A moment bootstrap for the t–J model on the anisotropic triangular lattice at n = 3/4

Spin-½ electrons move on an infinite two-dimensional lattice, and the operators c are projected so that no site is doubly occupied. The bond vectors, in the lattice basis, are of two types:
  α (sides): (1,0), (0,1), with t = −1, J = 0.3
  β (one diagonal): (1,1), with t = −0.8, J = 0.19
Each site has six bonds.

  H = Σ_bonds [−t T_ij + J(S_i·S_j − (1/4) n_i n_j)],

with T_ij = Σ_σ (c†_iσ c_jσ + h.c.), n_i = n_i↑ + n_i↓ and S_i the spin at i. There are n = 3/4 electrons per site, and e is the ground-state energy per site. Which families of operators raise the lower bound on e most?

Bounds on e are rounded outwards (lower ones down, upper ones up), and a tiny safety margin can shift even round values. Gaps and percentages come from the rounded bounds.

For any operators O_a, the matrix ⟨O_a† O_b⟩ is positive semidefinite. The expectation values (moments) of a ground state averaged over the symmetries of H obey this. So the least energy of all symmetric moments that do, and that have the given density, is a lower bound, which a sum of squares certifies. Sites are named by position, so 10 is the site at (1,0). The equation of motion
  [c↑(11), H] = 0.8 [c↑(00) + c↑(22)] + [c↑(01) + c↑(10) + c↑(12) + c↑(21)] − 0.0475 [n(00) + n(22)] c↑(11) + 0.095([S(00) + S(22)]·σ c(11))↑ − 0.4 n(11) [c↑(00) + c↑(22)] + 0.8(S(11)·σ [c(00) + c(22)])↑ − 0.075 [n(01) + n(10) + n(12) + n(21)] c↑(11) + 0.15([S(01) + S(10) + S(12) + S(21)]·σ c(11))↑ − 0.5 n(11) [c↑(01) + c↑(10) + c↑(12) + c↑(21)] + (S(11)·σ [c(01) + c(10) + c(12) + c(21)])↑
suggests which O to try, with σ the Pauli matrices.

Positive density matrices on single bonds, kept throughout, give e ≥ −1.7951. At that optimum the amplitudes g = ⟨c†_i↑ c_j↑⟩ around a site have Σg² = 6 × 0.125² ≈ 0.094, within Pauli's limit ⟨n↑⟩(1 − ⟨n↑⟩) = 0.375 × 0.625 ≈ 0.234. Operators are taken from windows: those of radius 0 to 2, counted in bonds, around the sites 00 01 02 10 11 12 hold 6, 18 and 36 sites. Taking as O every c_i and c†_i in the largest window gives −1.6646. That optimum has Σg² = 4 × 0.114² + 2 × 0.105² ≈ 0.074. The site is empty, spin up or spin down with probabilities 0.250, 0.375 and 0.375, and Cauchy–Schwarz limits Σg² to 0.250 × 0.375 ≈ 0.094. With windows of radius 0, 1 and 2 this bound is −1.7951, −1.7036 and −1.6646.

Upper bounds come from trial states. Uncorrelated sites, filled at random, have energy about −0.1111. A Fermi sea with one fixed spin direction on each site (a net spin of 0.38 per site) gives e ≤ −0.8555. Separate strips holding 5/6 of the bonds, in matrix-product states of bond dimension 120, give e ≤ −0.8446. A gap is the distance from a lower bound to −0.8555, relative to the energy −0.1111 + 0.8555 = 0.7444 gained over the uncorrelated sites.

Each round now tries every remaining family and keeps the best. One-site operators fill the window of radius 1, and the others that of radius 0, which has 9 bonds. Here a pair i, j is a bond; a triple i, j, k is any three connected sites; l is two bonds from i; ñ_i = n_i − 2/3. Adjoints and all spin components are included. The 4-site ρ is the density matrix of the sites 00 01 10 11. Each entry is the rise of the rounded lower bound, in percent of the distance 0.8091 from −1.6646 to the upper bound, and 0 stands for anything under 0.05.
family | new moments at first | round 1 | round 2 | round 3 | round 4
{n_i, S_i, c†_i c_j} | 121 | 46.2 | 0.5 | 0.7 | 0
c_i c_j | 28 | 0 | 0.8 | 0.5 | 0
ñ_i c_j | 116 | 10.9 | 1.6 | 1.3 | kept
S_i c_j | 149 | 64.7 | kept | kept | kept
S_i S_j | 31 | 10.8 | 0 | 0 | 0
ñ_i ñ_j | 15 | 0 | 0 | 0.1 | 0
c†_i c_j c_k | 835 | 9.4 | 1.8 | kept | kept
c_i c_j c_k | 234 | 0 | 0 | 0.9 | 0
ñ_i c_l | 111 | 0 | 0 | 0.2 | 0.2
S_i c_l | 130 | 0 | 0.5 | 0.4 | 0.3
S_i S_l | 20 | 0 | 0 | 0 | 0
4-site ρ | 36 | 37.0 | 0.4 | 0.9 | 0
Once c†_i c_j c_k is in, the gain from c_i c_j c_k grows from 0% to 0.9%. Once S_i c_j is in, the gain from c_i c_j grows from 0% to 0.8%. Most of what {n_i, S_i, c†_i c_j} offered in round 1 is also supplied by S_i c_j. Most of what 4-site ρ offered in round 1 is also supplied by S_i c_j.

In the ladder each row adds to those above it. The last columns are some uncertified means at one optimum. Sums and limits use their unrounded values.
added | moments | largest matrix | seconds for this solve alone | lower bound | gap | T_ij on α | S_i·S_j on α | n_i n_j on α | T_ij on β | S_i·S_j on β | Σg² | its Cauchy–Schwarz limit
bonds only | 7 | 2 | <0.1 | −1.7951 | 126% | −0.500 | −0.375 | 0.500 | −0.500 | −0.375 | 0.094 | 0.094
c_i | 43 | 36 | <0.1 | −1.6646 | 109% | −0.457 | −0.391 | 0.522 | −0.420 | −0.405 | 0.074 | 0.094
S_i c_j | 192 | 54 | 0.2 | −1.1412 | 38% | −0.366 | −0.071 | 0.500 | −0.333 | −0.011 | 0.047 | 0.094
c†_i c_j c_k | 1052 | 126 | 4 | −1.1264 | 36% | −0.359 | −0.065 | 0.500 | −0.342 | 0.016 | 0.047 | 0.094
ñ_i c_j | 1209 | 144 | 5 | −1.1157 | 35% | −0.351 | −0.066 | 0.527 | −0.341 | 0.020 | 0.045 | 0.094
S_i c_l | 1314 | 154 | 5 | −1.1133 | 35% | −0.350 | −0.066 | 0.527 | −0.341 | 0.018 | 0.045 | 0.094
all the others at once | 1553 | 164 | 6 | −1.1112 | 34% | −0.349 | −0.066 | 0.528 | −0.342 | 0.021 | 0.045 | 0.094
A spin with six neighbours has Σ_j S_i·S_j ≥ −2. In the row 'c_i', a site holds a spin with probability 0.750, which allows −1.500, yet the sum is −2.375. The later rows respect this to 0.01.

From the bound −1.1133 after round 4, leaving out S_i c_j costs 0.2949; c_i costs 0.0902; c†_i c_j c_k costs 0.0115; ñ_i c_j costs 0.0101; S_i c_l costs 0.0024.

The gap 0.2557 of the best bound splits among the terms of H by the difference of their uncertified means:
term | coefficient per site | mean in the bound | in the best trial state | part of the gap
T_ij on α bonds | 2 | −0.349 | −0.312 | 0.074
S_i·S_j on α bonds | 0.6 | −0.066 | 0.135 | 0.121
n_i n_j on α bonds | −0.15 | 0.528 | 0.538 | −0.002
T_ij on β bonds | 0.8 | −0.342 | −0.290 | 0.042
S_i·S_j on β bonds | 0.19 | 0.021 | 0.135 | 0.022
n_i n_j on β bonds | −0.0475 | 0.529 | 0.541 | −0.001

Result: −1.1112 ≤ e ≤ −0.8555, a gap of 34%.